Two-sided bounds on the π ionization energies of 3-cyanopyrrole

3-Cyanopyrrole, C₅H₄N₂, is the planar ring NH–CH–C(CN)–CH–CH, numbered 1 to 5 in that order, with C6–N7 on C3. The ring atoms lie on a circle in the yz plane, with z pointing from its centre to N1 and numbers increasing from +z towards +y, and outside bonds are radial. It has N1–C2 = 1.36, C2–C3 = 1.39, C3–C4 = 1.43, C4–C5 = 1.38, C5–N1 = 1.37, C3–C6 = 1.42, C6–N7 = 1.16, N–H = 1.01 and C–H = 1.09 Å. Ĥ is the Coulomb Hamiltonian of 8 π electrons (40 more are frozen) in 7 orbitals: π₁² π₂² π₃² π₄² of Hartree–Fock (RHF) in cc-pVDZ, and the 3 virtual π combinations closest to the STO-3G space. Its rounded integrals define a finite-basis problem, not the continuum one. Energies are in eV, with totals counted from E(RHF) = −300.572 Eh. The Fock levels are π₁ −16.44 (44% on N1), π₂ −13.32 (41% on C6), π₃ −10.00 (34% on C4), π₄ −8.80 (33% each on C2 and C5), π₅ 6.07 (39% on C2), π₆ 7.78 (42% on C5) and π₇ 12.09 (35% on C6). Percentages are uncertified weights of orbitals on atoms and, below, of vectors in excitations i → a of the RHF determinant (only the largest are listed).

ψ is the lowest of 490 ¹A′ states (in Cs). Bound the vertical ionization energies I₁ ≤ I₂ ≤ …, counted within each symmetry, to ²A″ states of C₅H₄N₂⁺ in the same orbitals, with trial spaces of up to n + 1 holes and n particles (1h, 2h1p, …) and sharp floors under higher levels. Bounds are rounded outwards. Widths are taken from the printed bounds; other table entries, intermediate steps and diagnostics use unrounded values.

As exceptions, the intervals for I + ε and comparisons between bounds come from the printed numbers. In the tables, the Ritz value θ₁ is an upper bound, and so is rounded up.

A converged Temple bound fixes ψ's energy at −1.9599. Counted from there, Ritz values θ_j are upper bounds on I_j. Let W be the Gram matrix of their residuals, with W₁₁ = σ₁². Let β_m be level m + 1, rounded down after an untimed diagonalization and proved by a Cholesky factorization, so that I_(m+1) ≥ β_m. If θ_m < β_m, the eigenvalues of the m×m matrix θ_j δ_jk − W_jk/√((β_m − θ_j)(β_m − θ_k)) are lower bounds on I₁ to I_m (Lehmann; Temple for m = 1).

²A″ has 784 states, beginning with 88% π₄ hole, 85% π₃ hole, 74% π₂ hole and 50% π₁ hole, and β₁ = 9.44, β₂ = 12.63 and β₃ = 13.95. The bare π₄ hole has θ = 8.799 + 1.960, and 23% of its variance is from 2h1p terms; its largest part is 7.5% π₂² π₄ → π₇². At 3h2p, θ₁ = 8.763, θ₂ = 9.613, W₁₁ = 4.910, W₂₂ = 6.217 and |W₁₂| = 0.1568. Temple gives I₁ ≥ 8.763 − 4.910/(9.44 − 8.763) ≈ 1.51. For m = 2 the diagonal is 8.763 − 4.910/3.867 = 7.49 and 9.613 − 6.217/3.017 = 7.55, and the coupling 0.1568/√(3.867×3.017) = 0.0459, so I₁ ≥ 7.46 and I₂ ≥ 7.57.
space | size | ms | θ₁ | σ₁ | I₁ ≥ (m = 1) | I₁ ≥ (m = 2) | I₁ ≥ (m = 3) | I₂ without β₁ | I₃ without β₂
1h | 4 | 1 | 10.76 | 6.55 | – | −60.53 | – | [−12.14, 11.96] | ≤ 15.28
2h1p | 52 | 1 | 10.06 | 5.90 | – | −12.44 | – | [−3.47, 11.05] | ≤ 14.06
3h2p | 244 | 3 | 8.77 | 2.22 | 1.51 | 7.46 | 6.87 | [7.83, 9.62] | [8.33, 12.85]
4h3p | 540 | 14 | 8.68 | 1.45 | 5.93 | 8.14 | 8.27 | [8.85, 9.51] | [11.22, 12.68]
5h4p | 732 | 30 | 8.633 | 0.358 | 8.473 | 8.600 | 8.608 | [9.409, 9.447] | [12.52, 12.64]
6h5p | 780 | 34 | 8.6306 | 0.132 | 8.6089 | 8.6261 | 8.6272 | [9.4366, 9.4439] | [12.616, 12.631]
At 4h3p, m = 3 is 6.7 times as tight as Temple.

The best bounds, including those from β, compare with Koopmans' theorem (ε is the Fock level, as rounded) as follows, for the distinct tabulated levels enclosed to within 2 eV:
state | largest part | I | width/I | Koopmans' −ε | I + ε
1 ²A″ | 88% π₄ hole | [8.6272, 8.6306] | 0.039% | 8.80 | [−0.1728, −0.1694]
2 ²A″ | 85% π₃ hole | [9.44, 9.4439] | 0.041% | 10.00 | [−0.5600, −0.5561]
3 ²A″ | 74% π₂ hole | [12.63, 12.631] | 0.0079% | 13.32 | [−0.690, −0.689]